How much charge puts BBe⁸⁺'s 1sσ level at −200/9?

An electron in ℝ³ has H = −½Δ − λ(5/r_A + 4/r_B) in atomic units, with A and B fixed 0.15 apart. 1sσ is the lowest level with axial angular momentum 0. We enclose the coupling λ at which its energy is −200/9.

Bounds are rounded outwards (lower ones down, upper ones up), and the denominator ⟨P·WP⟩ is rounded down. Gaps come from the printed bounds.

Put ξ = (r_A+r_B)/0.15, η = (r_B−r_A)/0.15 and ψ = e^(−0.5ξ)P(ξ,η). Times 2r_Ar_B, the equation becomes LP = λWP, with W = 1.35ξ + 0.15η ≥ 1.2 and
LP = −(ξ²−1)(P_ξξ − P_ξ) − 2ξ(P_ξ − 0.5P) − (1−η²)(P_ηη − 0.25P) + 2ηP_η.
L is symmetric for the weight e^(−ξ), under which ξ and η are independent, with ⟨ξ⟩ = 2, ⟨ξ²⟩ = 5, ⟨ξ³⟩ = 16, ⟨ξ⁴⟩ = 65, ⟨η²⟩ = 1/3, ⟨η⁴⟩ = 1/5, ⟨η⁶⟩ = 1/7 and ⟨η⁸⟩ = 1/9.

λ is the lowest eigenvalue of this problem, and Temple's bound needs a floor ρ under the second. The values of 1/λ are the eigenvalues of the attraction relative to −½Δ + 200/9. For one charge Z they are (3/20)Z times 1 (once), 1/2, 1/3, …, from hydrogen's levels at m = 0. By Weyl's inequality, the sum's second is at most A's second plus B's first. So 1/λ₂ ≤ (3/4)(1/2) + (3/5)(1), and ρ = 40/39 will do. Adding the two top ones already gives λ ≥ 20/27.

L acts as
L(1) = 0.25 + ξ − 0.25η²,
L(η²) = −2 + 6.25η² + ξη² − 0.25η⁴,
L(η) = 2.25η + ξη − 0.25η³,
L(ξ) = −1 − 1.75ξ + 2ξ² − 0.25ξη²,
so P = 44 + ξ + 3η + 2η² has LP = 6 + 42.25ξ + 6.75η + 2ξ² + 3ξη + 1.5η² + 1.75ξη² − 0.75η³ − 0.5η⁴ and WP = 59.4ξ + 6.6η + 1.35ξ² + 4.2ξη + 0.45η² + 2.7ξη² + 0.3η³.
Then ⟨P·LP⟩/⟨P·WP⟩ ≈ 4831.057/6034.620, the mean, is between 0.80055 and 0.80056, so λ ≤ 0.80056. The residual f = LP − 0.8WP is
6 − 5.27ξ + 1.47η + 0.92ξ² − 0.36ξη + 1.14η² − 0.41ξη² − 0.99η³ − 0.5η⁴.
Averaged over η, f² is about 39.763 − 68.170ξ + 40.845ξ² − 9.9483ξ³ + 0.84640ξ⁴, and its exact coefficients give ⟨f²⟩ ≤ 3.50. The variance is at most ⟨f²/W⟩/⟨P·WP⟩, and W ≥ 1.2 puts that under 3.50/(1.2×6034.620) ≤ 0.000484. Temple's bound, mean − variance/(ρ − mean), is λ ≥ 0.80055 − 0.000484/(40/39 − 0.80056) ≥ 0.7983.

Goerisch's device recovers what W ≥ 1.2 wastes: for any polynomial w, ⟨f²/W⟩ ≤ 2⟨fw⟩ − ⟨Ww²⟩ + ⟨(f−Ww)²⟩/1.2. From 2.92 at w = 0, the best w of degrees (0,1) in ξ and η gives 2.90 (λ ≥ 0.79841), (1,2) gives 1.59 (λ ≥ 0.79937), (1,4) gives 1.58 (λ ≥ 0.79938), (2,6) gives 1.05 (λ ≥ 0.79977) and (4,8) gives 0.807 (λ ≥ 0.79995).

At w = 0, dropping any term but the 44 from 44 + ξ + 3η + 2η² leaves [0.790, 0.801] without 2η², [0.7927, 0.8015] without 3η and [0.7923, 0.8012] without ξ.

Lehmann's method maximizes Temple's bound over all P of given degrees in ξ and η, still with ρ = 40/39. The small w has the same degrees as P, and the large w, which the gap refers to, one more in ξ and two more in η. Each row raises whichever degree turns out to help more.
degrees | λ ≥ (small w) | λ ≥ (large w) | λ ≤ | gap/λ | time
(0,0) | 0.781 | 0.790 | 0.803 | 1.6% | 3 ms
(1,0) | 0.7869 | 0.7938 | 0.8019 | 1.0% | 6 ms
(1,1) | 0.7920 | 0.7960 | 0.8010 | 0.62% | 10 ms
(1,2) | 0.79943 | 0.79981 | 0.80056 | 0.094% | 10 ms
(2,2) | 0.80021 | 0.80030 | 0.80051 | 0.026% | 40 ms
(3,2) | 0.800400 | 0.800433 | 0.800498 | 0.0081% | 70 ms
(4,2) | 0.800454 | 0.800469 | 0.800496 | 0.0034% | 80 ms
(5,2) | 0.800471 | 0.800480 | 0.800496 | 0.0020% | 0.1 s
(5,3) | 0.8004841 | 0.8004874 | 0.8004950 | 0.00095% | 0.3 s

By scaling, charges 5 and 4 at the distance 0.15λ have the energy (−200/9)/λ². By the virial theorem, distance times energy falls as they part, so BBe⁸⁺ at 0.15 has 1sσ below (−200/9)/0.800495 ≤ −27.76.